Quantum bond vibrations in a C₂₅H₁₅⁺ skeleton with six six-membered rings

In a Su–Schrieffer–Heeger model without Coulomb terms, 24 π electrons in all, each of spin ½, move on 25 carbon atoms, bonded along 1–2–3–4–5–6–7–8–9–10–11–12–13–14–15–16–17–12, 1–25–24–23–3, 4–13, 5–10, 6–22–23, 7–21–20–19–18–8. The one-electron matrix h has −t on each of the 30 bonds, and each t is the coordinate of its own untruncated oscillator, with the potential (t − 1)²/κ and the quantum ω. In units of an unstrained bond's hopping, κ = 0.5 and ω = 0.05. Enclose the ground energy E, counted from the free oscillators' zero-point energy.

Bounds are rounded outwards (lower ones down, upper ones up), and both terms of a bond's energy are rounded so as to lower it. The tables' gaps come from the printed numbers.

At t = 1, det(x + h) = x(x − 1)²(x + 1)²(x²⁰ − 28x¹⁸ + 333x¹⁶ − 2207x¹⁴ + 8986x¹² − 23350x¹⁰ + 38904x⁸ − 40566x⁶ + 24900x⁴ − 7924x² + 970). The occupied Hückel levels are −2.609, −2.234, −2.148, −1.778, −1.582, −1.461, −1.252, −1.166, −1.000, −1.000, −0.751, −0.553, which before rounding give −35.064. A Lewis structure that doubles 2–3, 4–13, 5–6, 7–21, 8–18, 9–10, 11–12, 14–15, 16–17, 19–20, 22–23, 24–25, at t = 1.5, gives E ≤ −12·2.5 = −30.

At any geometry the electrons' energy is at least −tr|X| − μ, with X = h − μ, and tr|X| ≤ tr(A + XA⁻¹X)/2 for every matrix A > 0. That is quadratic in the t's, so H lies above a set of softened harmonic oscillators. For μ = 0 and a diagonal A, each atom adds −A/2. A bond gains −ct², with c the mean of 1/A on its two atoms, and its ground energy is −c/(1 − κc) + (ω/2)(√(1 − κc) − 1).
A = 2.1, as in McClelland's bound, gives E ≥ −25·1.05 − 30(0.625 + 0.0032) = −45.096. Better, take A = 1.9 on the 15 atoms with two bonds and 2.3 on the ten atoms with three bonds:
nine bonds of type 2–2: c = 10/19, 1 − κc = 14/19, energy −0.7143 − 0.0036
twelve bonds of type 2–3: c = 210/437, 1 − κc = 332/437, energy −0.6326 − 0.0033
nine bonds of type 3–3: c = 10/23, 1 − κc = 18/23, energy −0.5556 − 0.0029
So E ≥ −(15·1.9 + 10·2.3)/2 − 9·0.7179 − 12·0.6359 − 9·0.5585 = −44.8684.

From above, relaxing the bonds to t = 1 + κp, with p the bond order, moves the levels to −3.32, −2.87, −2.79, −2.32, −2.06, −1.89, −1.63, −1.51, −1.33, −1.27, −1.00, −0.76, at an elastic cost of 5.226. From the unrounded levels, that determinant gives E ≤ −40.281, and mixing in states with one phonon and one electron–hole pair gives E ≤ −40.321 (60 ms). The unrounded levels' HOMO–LUMO gap goes from 0.553 to 0.762. The tables give upper minus lower bound relative to the upper bound's gain over Hückel, here 5.257. The choice A = |X|, with μ at the Fermi level, makes the inequality exact at one geometry. At the relaxed one its diagonal is 1.76, 1.72, 2.02, 1.97, 1.99, 2.02, 1.99, 2.07, 1.57, 2.07, 1.58, 2.07, 2.01, 1.72, 1.75, 1.77, 1.70, 1.70, 1.77, 1.75, 1.73, 1.62, 2.06, 1.70, 1.77. The first two rows are worked above, and each later bound is a separate certificate with a full matrix A.
A | E ≥ | gap
a number | −45.096 | 91%
by number of bonds | −44.8684 | 87%
|X| with every t ≈ 1.29 | −40.493 | 3.3%
|X| at the relaxed geometry | −40.445 | 2.4%
optimized (0.1 s) | −40.442 | 2.3%

At the relaxed geometry the comparison potential touches the true one and is convex, so for classical nuclei that geometry is the global minimum (to 10⁻⁶ in energy). The optimized A leaves frequencies of 0.64 to 0.88 times ω. Against the determinant it loses 0.161, 1.2% of that in the potential's minimum and 98.8% in zero-point energy, while the phonon admixture gains 0.040. Uncertified:
bonds | Hückel p | relaxed t | mean t in the lower bound
1–2, 18–19 | 0.71 | 1.36 | 1.36
1–25, 7–21, 15–16 | 0.61 | 1.30 | 1.30
2–3, 9–10, 10–11, 11–12 | 0.58 | 1.29 | 1.29
3–4 | 0.49 | 1.24 | 1.24
3–23 | 0.52 | 1.26 | 1.26
4–5 | 0.59 | 1.30 | 1.30
4–13 | 0.48 | 1.24 | 1.23
5–6 | 0.51 | 1.25 | 1.25
5–10 | 0.47 | 1.23 | 1.23
6–7 | 0.45 | 1.21 | 1.21
6–22 | 0.64 | 1.33 | 1.33
7–8, 12–13 | 0.51 | 1.26 | 1.26
8–9 | 0.57 | 1.28 | 1.28
8–18, 12–17, 23–24 | 0.55 | 1.27 | 1.27
13–14 | 0.59 | 1.29 | 1.29
14–15 | 0.70 | 1.36 | 1.35
16–17, 24–25 | 0.72 | 1.37 | 1.36
19–20 | 0.62 | 1.30 | 1.30
20–21 | 0.69 | 1.35 | 1.35
22–23 | 0.56 | 1.28 | 1.28

one change | range of relaxed t | E ≥, relaxed A | E ≥, optimized A | E ≤ | gap
ω = 0.03 | as above | −40.380 | −40.378 | −40.305 | 1.4%
ω = 0.3 | as above | −41.259 | −41.194 | −40.488 | 13%
ω = 0.5 | as above | −41.911 | −41.758 | −40.596 | 21%
ω = 1 | as above | −43.539 | −43.076 | −40.807 | 40%
κ = 0.1 | 1.04 to 1.07 | −36.143 | −36.143 | −36.115 | 2.7%
κ = 0.2 | 1.09 to 1.14 | −37.220 | −37.219 | −37.167 | 2.5%
κ = 0.3 | 1.13 to 1.22 | −38.296 | −38.294 | −38.218 | 2.4%
κ = 1.2 | 1.48 to 1.92 | unstable | −47.950 | −47.686 | 2.1%
κ = 1.5 | 1.59 to 2.17 | unstable | −51.184 | −50.849 | 2.1%